40 particles with the screened vortex repulsion K₀(2r) in a periodic 2D cell

40 identical classical particles lie in a periodic cell of area 40, which is a 1 : √3 rectangle. They and their images interact by v(r) = K₀(2r). Enclose e₀, the least value of the energy per particle e.

Bounds, including those on the frustration, are rounded outwards (lower ones down, upper ones up). Gaps come from the printed bounds.

The edges are 4.806, 8.324, and the wave exp(2πik·x) with indices (n₁ n₂) has k² = q/69.282, where q = 3n₁² + n₂². Take Ewald's split v = s + w with s = ∫ exp(−τr²) exp(−1/τ) dτ/(2τ) over τ > π, and let a hat denote the Fourier transform. Then e = b + ½ Σ s(r) + ½ Σ m ŵ(k). The first sum is over a particle's partners and images, averaged over particles, and the second over k ≠ 0, with m = |Σ exp(2πik·x)|²/1600. The constant is b = [ŵ(0) − w(0)]/2 = 0.355735. Both sums are nonnegative, so e₀ ≥ 0.3557.

A Bravais lattice fits if its reciprocal basis has integer indices with determinant ±40. The best found are:
basis | q | first three r (partners) | ½ Σ s | ½ Σ m ŵ | e, at most
(5 0) (2 −8) | 75, 76 | 1.04 (2), 1.047 (2), 1.146 (2) | 0.007133 | 0.007663 | 0.37054
(4 5) (4 −5) | 73, 73 | 1.026 (4), 1.201 (2), 1.665 (2) | 0.00755 | 0.00813 | 0.37142
(0 8) (5 4) | 64, 91 | 0.961 (2), 1.146 (4), 1.778 (4) | 0.008196 | 0.008846 | 0.37278
(1 8) (5 0) | 67, 75 | 0.983 (2), 1.04 (2), 1.271 (2) | 0.00824 | 0.00889 | 0.37287
None of 304 numerical descents beats the first.

Following Delsarte and Yudin, move a function g(x) = Σ g_k cos(2πk·x)/40 from the first sum to the second. Both stay nonnegative if g lies below s summed over images and g_k ≥ −ŵ(k), and the bound rises by [g₀ − g(0)]/2. Linear programs find g, and Taylor bounds on boxes prove the inequality. Gaps are relative to the 0.0148 between b and the upper bound. Unused waves have g_k = 0, so their ½ Σ m ŵ is dropped, which is listed for the best trial on the same scale. The relaxed (dual) optimum can give an unused wave an impossible m ≤ −0.002, and the first with k² < 5.5 is named.
q up to | waves | lower bound | gap | dropped | violated | seconds
21 | 40 | 0.3571 | 91% | 52% | m(0 5) = −0.45 | 0.2
43 | 78 | 0.36113 | 64% | 52% | m(2 6) = −0.40 | 0.3
76 | 142 | 0.36278 | 52% | 8.9% | m(5 4) = −0.095 | 0.8
151 | 278 | 0.36986 | 4.6% | under 0.1% | m(2 12) = −0.25 | 0.9
229 | 422 | 0.37007 | 3.2% | under 0.1% | m(2 15) = −0.033 | 1.9
349 | 632 | 0.37008 | 3.1% | under 0.1% | m(3 18) = −0.014 | 3.0
So 0.37008 ≤ e₀ ≤ 0.37054.

Some waves of the best certificate, with m averaged over those related by symmetry (uncertified; 0 means zero within the solvers' tolerance):
indices | number | q | k | ŵ | ŵ + g_k | m, relaxed | m, trial
(0 1) | 2 | 1 | 0.120 | 0.956 | 0.964 | 0 | 0
(1 0) | 2 | 3 | 0.208 | 0.699 | 0.705 | 0 | 0
(0 2) | 2 | 4 | 0.240 | 0.607 | 0.612 | 0 | 0
(2 7) | 4 | 61 | 0.938 | 0.00742 | 0.00179 | 0 | 0
(3 6) | 4 | 63 | 0.954 | 0.00658 | 0.0012 | 0 | 0
(0 8) | 2 | 64 | 0.961 | 0.00620 | 0.00087 | 0 | 0
(4 4) | 4 | 64 | 0.961 | 0.00620 | 0.00076 | 0 | 0
(1 8) | 4 | 67 | 0.983 | 0.00519 | 0.00043 | 0 | 0
(4 5) | 4 | 73 | 1.026 | 0.00366 | 0 | 0.10 | 0
(5 0) | 2 | 75 | 1.040 | 0.00326 | 4.5×10⁻⁶ | 0 | 1
(2 8) | 4 | 76 | 1.047 | 0.00308 | 0 | 0.19 | 0.50
(3 7) | 4 | 76 | 1.047 | 0.00308 | 0 | 0.16 | 0
(5 1) | 4 | 76 | 1.047 | 0.00308 | 0 | 0.068 | 0
(5 2) | 4 | 79 | 1.068 | 0.00259 | 0 | 0.19 | 0
(0 9) | 2 | 81 | 1.081 | 0.00231 | 0 | 0.18 | 0
(1 9) | 4 | 84 | 1.101 | 0.00195 | 0 | 0.22 | 0
(4 6) | 4 | 84 | 1.101 | 0.00195 | 0 | 0.25 | 0
(5 3) | 4 | 84 | 1.101 | 0.00195 | 0 | 0.22 | 0
(3 8) | 4 | 91 | 1.146 | 0.00132 | 0 | 0.023 | 0.50
(5 4) | 4 | 91 | 1.146 | 0.00132 | 0.00013 | 0 | 0
(7 8) | 4 | 211 | 1.745 | 2.57×10⁻⁶ | 1.6×10⁻⁵ | 0 | 0.50
Over all waves, and from unrounded values, the trial's ½ Σ (ŵ + g_k) m is 5% of the gap, with 4% from (7 8), and its pairs' s − g is the rest.

The infinite triangular crystal has e = 0.369938. This cell provably frustrates it, by between 0.00014 and 0.00061 per particle.